Stability against breakup of charges (+6, −1, −3, −2) of masses (10, 5, 5, 1) in a plane

Four point charges move in a continuous plane, with H = Σ pᵢ²/2mᵢ + Σᵢ<ⱼ qᵢqⱼ/rᵢⱼ and ħ = 1. Particles 1 to 4 have charges +6, −1, −3, −2 and masses 10, 5, 5, 1. E is the bottom of the spectrum, at zero total momentum. Labels such as 12 name groups of particles. Is there a bound state, and by how much?

All bounds are rounded outwards (lower ones down, upper ones up). Percentages come from the printed numbers and, except the first trial function's, are rounded down.

By the HVZ theorem the continuum starts at the lowest breakup into two fragments. A trial energy proves binding only against lower bounds on those. A fragment with no attraction counts as 0, and a pair with attraction −g/r and ν = 1/mᵢ + 1/mⱼ has −2g²/ν. Triples are bounded below by a verified local energy (Barta) or by their pairs. Upper bounds come from Gaussians or from their own breakups. Rounded outwards:
12: g = 6, ν = 0.3, energy −240
13: g = 18, ν = 0.3, energy −2160
14: g = 12, ν = 1.1, energy [−261.82, −261.81]
123: [−2244.18, −2236.25], at least 3.5% below its pair 13
124: [−441.62, −440.40], at least 68% below its pair 14
134: [−2240.82, −2231.43], at least 3.3% below its pair 13

The breakups are:
fragments | their charges | energy
123 + 4 | +2, −2 | [−2244.18, −2236.25]
134 + 2 | +1, −1 | [−2240.82, −2231.43]
13 + 24 | +3, −3 | −2160
124 + 3 | +3, −3 | [−441.62, −440.40]
14 + 23 | +4, −4 | [−261.82, −261.81]
12 + 34 | +5, −5 | −240
234 + 1 | −6, +6 | 0
The threshold is in [−2244.18, −2236.25]. If the lowest breakup has oppositely charged fragments, their 1/r tail binds them. Here every breakup is of that type. So the system is bound whatever a trial function gives.

A first trial function is exp(−Σ aᵢⱼrᵢⱼ²), with a₁₂ = 160, a₁₃ = 5600, a₁₄ = 26 and the rest zero. Its kinetic energy is Σaν ≈ (160 × 0.3 + 5600 × 0.3 + 26 × 1.1) ≈ 1757. Each ⟨1/r⟩ is √(2π/Ω), where Ω is the pair's resistance in a network of conductances aᵢⱼ: Ω₁₂ = 0.006250, Ω₁₃ = 1.786×10⁻⁴, Ω₁₄ = 0.03846, Ω₂₃ = 0.006429, Ω₂₄ = 0.04471, Ω₃₄ = 0.03864. The potential energy is −6 × 31.71 − 18 × 187.6 − 12 × 12.78 + 3 × 31.26 + 2 × 11.85 + 6 × 12.75 ≈ −3526. The total, about −1769, is 21% short of −2244.18.

Sums of such Gaussians, with every aᵢⱼ locally optimized as a random search adds terms, under a growing cap on their widths, give in ball arithmetic the upper bounds U. Margins are relative, and rounded down.
Gaussians | U | margin below −2244.18 | below −2236.25 (no proof) | seconds
1 | −1774 | −21.0% | −20.7% | 0.03
3 | −2209 | −1.57% | −1.22% | 0.09
8 | −2252 | 0.348% | 0.704% | 0.3
20 | −2269.60 | 1.13% | 1.49% | 1
60 | −2274.21 | 1.33% | 1.69% | 2.7
200 | −2274.72 | 1.36% | 1.72% | 10

U first passes −2244.18 with eight Gaussians. The system is bound, by at least 30.5. A separate splitting of H into triples gives E ≥ −2288.5, so the binding energy is at most 52.3.

In the last trial state (⟨1/r⟩ is rounded so as to raise the energy, and ⟨r⟩ is uncertified):
pairs | qᵢqⱼ | ⟨1/r⟩ | ⟨r⟩ | ⟨r⟩ of the pair alone
12 | −6 | 47.968 | 0.0445 | 0.0250
13 | −18 | 238.94 | 0.00839 | 0.00833
14 | −12 | 19.246 | 0.110 | 0.0458
23 | +3 | 43.438 | 0.0452 | –
24 | +2 | 14.519 | 0.122 | –
34 | +6 | 18.508 | 0.110 | –